Is there a gap in a qutrit chain with the moves 02 ↔ 11 and 12 ↔ 21?

Each site of an infinite chain has the states |0⟩, |1⟩, |2⟩, and H = Σhᵢ, where hᵢ acts on 2 consecutive sites as 2P₁ + 3P₂ + P₃, with orthogonal projectors on
P₁: 2|02⟩ − 3|11⟩
P₂: |12⟩ − 2|21⟩
P₃: the span of |20⟩, |22⟩
Bound Δ, the infimum of the positive spectrum over all finite defects and domain walls between zero-energy states.

All bounds are rounded outwards (lower ones down, upper ones up). The percentage width comes from the printed bounds, as does the percentage after “at least”, which is rounded down.

The moves conserve the count N(1) + 2N(2). Up to period 3, the repeating patterns on which no term acts are 0, 01 and 001.

Upper bounds. H maps a finite defect in such patterns only to other shapes and positions of it, and any positive level among these is at least Δ. A search of hundreds of defects for low levels gave these examples:
- …000 2002 000…, …000 2011 000…, …000 11002 000… and …000 11011 000… form a closed class, which stays in place. On it 13H = [[42,−12,−12,0], [−12,39,0,−12], [−12,0,39,−12], [0,−12,−12,36]]. Here the lowest level is (39 − 3√65)/13 ≤ 1.140.
- …000 12 000…, …000 21 000…, …000 111 000… and …000 102 000… form a closed class, which stays in place. On it 65H = [[104,−78,0,0], [−78,196,−60,0], [0,−60,180,−60], [0,0,−60,105]]. Here the lowest level is at most 0.6919, a root of 845x⁴ − 7605x³ + 22300x² − 24348x + 8496.
- …000 2 000… and …000 11 000… form a closed class, which stays in place. On it 13H = [[21,−12], [−12,18]]. Here the lowest level is (39 − 3√65)/26 ≤ 0.569740.

On 3 sites, h₁+h₂ splits the strings on which it acts into connected classes:
002 011: [[8,−12], [−12,18]]/13, eigenvalues 0, 2
012 021 102 111: [[39,−78,0,0], [−78,196,0,−60], [0,0,40,−60], [0,−60,−60,180]]/65, characteristic polynomial x(845x³ − 5915x² + 10652x − 2784), eigenvalues 0, 0.313, 2.53, 4.16
020 110: [[21,−12], [−12,18]]/13, characteristic polynomial 13x² − 39x + 18, eigenvalues (39 − 3√65)/26, (39 + 3√65)/26
022 112 121 202 211: [[105,−60,0,0,0], [−60,129,−78,0,0], [0,−78,195,0,−78], [0,0,0,105,−60], [0,0,−78,−60,246]]/65, eigenvalues 0.488, 1.21, 2.00, 3.30, …
120 210: [[8,−6], [−6,12]]/5, characteristic polynomial 5x² − 20x + 12, eigenvalues (10 − 2√10)/5, (10 + 2√10)/5
122 212 221: [[8,−6,0], [−6,15,−6], [0,−6,17]]/5, characteristic polynomial 25x³ − 200x² + 439x − 228, eigenvalues 0.754, 2.61, 4.64
200 (and 1 more with this spectrum): 1
220 (and 1 more with this spectrum): 2

A short certificate, checked exactly, is M = 0.7{h₁,h₂} + 0.23{h₂,h₃} + 0.07{h₃,h₄} + 0.4{h₁,h₃} + 0.6{h₂,h₄} + {h₁,h₄} + ΣᵢΣ_P aᵢ(P) g(P) Pᵢ ≥ 0, where h = Σg(P) P:
projector | g | a₁, a₂, a₃, a₄ | g − Σa
P₁ | 2 | 0.8, 0.4, 0.25, 0.07 | 0.48
P₂ | 3 | 0.8, 0.8, 0.6, 0.32 | 0.48
P₃ | 1 | 0.01, 0.38, 0.09, 0.04 | 0.48
The anticommutators have total weight 1 at each distance up to 3, as in H², and farther terms commute and have products ≥ 0. So the translates of M add up to at most H² − 0.48H, and Δ ≥ 0.48.

Lower bounds. Let εₘ be the least nonzero level of m consecutive terms with open ends. Terms more than 1 apart commute, so their products are ≥ 0, and ‖h‖ ≤ 3. Squaring the block and adding its translates, as Knabe did, then gives Δ ≥ (mεₘ − 3)/(m − 1), which no length below makes positive. More flexibly, a semidefinite program makes Σᵢⱼhᵢhⱼ/(m − |i − j|) − γΣhᵢ/m + Y⊗1 − 1⊗Y ≥ 0 on the block, where Y acts on the excited states of m − 1 terms, within each class of strings that they connect. Over all translates Y cancels and only distant products are missing, so H² ≥ γH and Δ ≥ γ.
m | largest matrix | εₘ ≥ | in the class of | unknowns in Y | γ | seconds
2 | 5 | 0.3134 | 012 | 4 | fails (≈ −1.2) | 0.03
3 | 12 | 0.0623 | 0022 | 38 | 0.401 | 0.1
4 | 30 | 0.0623 | 00022 | 242 | 0.569739 | 0.3
5 | 76 | 0.0623 | 000022 | – | not run | 0.08
6 | 196 | 0.0623 | 0000022 | – | not run | 0.2

What mattered at m = 4. Each version of that inequality is limited by a worst block state (uncertified), whose products at distance 0, 1, … add up to about the best γ, in units of its energy. With Y = 0 it has ≈0, 22, 58, 20% of its energy on successive terms, whereas Y forces equal shares.
version | % of its energy in the leading parts of h | products by distance | γ
Y = 0 | P₁: 79, P₂: 16, P₃: 5 | 2.108, −2.888, 0.281, ≈0 | none
no products beyond distance 1 | P₃: 77, P₁: 23 | 1.231, −0.662 | 0.569739
full | P₃: 77, P₁: 23 | 1.231, −0.662, ≈0, ≈0 | 0.569739

So 0.569739 ≤ Δ ≤ 0.569740, a width of under 0.001% of the upper bound. The level ε₆ ≤ 0.0624, with ≈0, ≈0, ≈0, 23, 58, 19% of its energy on successive terms (averaged over its degenerate states), lies at least 89% below Δ: the ends put it inside the bulk gap.